Young-diagram inequalities for the SU(4) ladder with decorated rungs

For each n ∈ ℤ, the sites aₙ, bₙ and cₙ have four states (colours), P swaps two sites, and

H = Σₙ [P(aₙ, aₙ₊₁) + P(cₙ, cₙ₊₁) + P(aₙ, bₙ) + P(bₙ, cₙ)].

Bound the ground-state energy per cell, e, in exact rationals.

Bounds are rounded outwards (lower ones down, upper ones up), but values after ≈ are rounded to the nearest. The gap and percentages come from the printed bounds.

Averaged over n, let x = ⟨P(aₙ, aₙ₊₁) + P(cₙ, cₙ₊₁)⟩/2 and y = ⟨P(aₙ, bₙ) + P(bₙ, cₙ)⟩/2, so that e = 2x + 2y. A block here is two groups of sites, with one coupling inside each and one between them. The sum P(A) of all swaps in a group equals Σ(column − row) over the boxes of its Young diagram, which has at most four rows and is written by row lengths. The swaps across are P(A; B) = P(A ∪ B) − P(A) − P(B), and α⊗β → γ gives the diagrams of A, B and A ∪ B. A block's lowest level, averaged over its images under the lattice's symmetries, is a linear inequality on the means, and a linear program combines these.

Single bonds give x ≥ −1 and y ≥ −1, so e ≥ −2 − 2 = −4. Such blocks of three, four, five or six gain nothing in x and y alone.

Bring in the uncoupled p = ⟨P(aₙ, bₙ₊₁) + P(bₙ, aₙ₊₁) + P(bₙ, cₙ₊₁) + P(cₙ, bₙ₊₁)⟩/4, which must cancel in the end:
- 2P(b₁, a₂; a₁) − P(b₁, a₂) is least for [11]⊗[1] → [111], at 2(−3 + 1) − (−1) = −3, tied with [2]⊗[1] → [21], so 2x + 2y − p ≥ −3.
- P(a₁, c₁, a₂, c₂; b₁, b₂) is least for [211]⊗[2] → [2211], at −5 + 2 − 1 = −4, tied with [22]⊗[11] → [2211], [22]⊗[2] → [222] and [31]⊗[11] → [3111], so y + p ≥ −1.
Then e = (2/3)x + (2/3)(2x + 2y − p) + (2/3)(y + p) ≥ −2/3 − 2 − 2/3 = −10/3 ≈ −3.3333. An optimal point is x = −1, y = −2/3, p = −1/3.

Bring in the uncoupled q = ⟨P(aₙ, aₙ₊₂) + P(cₙ, cₙ₊₂)⟩/2, which must cancel in the end:
- 3P(a₁, b₂, a₃; a₂) − P(a₁, b₂, a₃) is least for [111]⊗[1] → [1111], at 3(−6 + 3) − (−3) = −6, tied with [21]⊗[1] → [211] and [3]⊗[1] → [31], so 6x + 3y − 2p − q ≥ −6.
- P(a₁, a₃) is ±1, so q ≥ −1.
Then e = (1/4)(2x + 2y − p) + (1/4)(6x + 3y − 2p − q) + (3/4)(y + p) + (1/4)q ≥ −3/4 − 3/2 − 3/4 − 1/4 = −13/4 = −3.25. An optimal point is x = −7/8, y = −3/4, p = −1/4, q = −1.

All two-group blocks of up to six among seven consecutive sites (ordered a₁, b₁, c₁, a₂, …), with 10 unknowns, give e ≥ −349/108 ≈ −3.2315 from 10 inequalities, a separate certificate that is not printed. The uncoupled p and q were picked with hindsight, by trying subsets of the means in this program's certificate.

From above, take products of antisymmetrized blocks. A swap is −1 inside one, and between blocks its mean is the chance of equal colours. Periods of 1, 2, 3 and 4 cells were searched.
- Single sites, repeated every two cells: give colour 1 to a₁, c₁, b₂ and colour 2 to b₁, a₂, c₂. Then x = 0 and y = 0, so e ≤ 0.
- Pairs, repeated every three cells: antisymmetrize a₁b₁ in colours {1, 2}, c₁c₂ in colours {3, 4}, a₂a₃ in colours {3, 4} and b₃c₃ in colours {1, 2}; give colour 1 to b₂. Then x = (4×0 − 2×1)/6 = −1/3 and y = (−2×1 + 4×0)/6 = −1/3, so e ≤ −4/3 ≈ −1.3333.
- Up to four sites, repeated every four cells: antisymmetrize a₁b₁c₁c₂ in a singlet, a₂b₂a₃b₃ in a singlet and c₃a₄b₄c₄ in a singlet. Then x = (5×1/4 − 3×1)/8 = −7/32 and y = (−6×1 + 2×1/4)/8 = −11/16, so e ≤ −29/16 = −1.8125.

Numerically, weighted clusters of 8 sites certify e ≥ −3.141 (0.7 s for the best cluster tried), and a matrix-product state of bond dimension 32 certifies e ≤ −2.425 (8 s). The gap between the rational bounds −349/108 (from all two-group blocks) and −29/16 is 1.42, about 41% of the best upper bound's depth below the infinite-temperature energy of 1.

The matrix-product state has x = −0.503, y = −0.710, p = 0.026 and q = 0.125 (uncertified).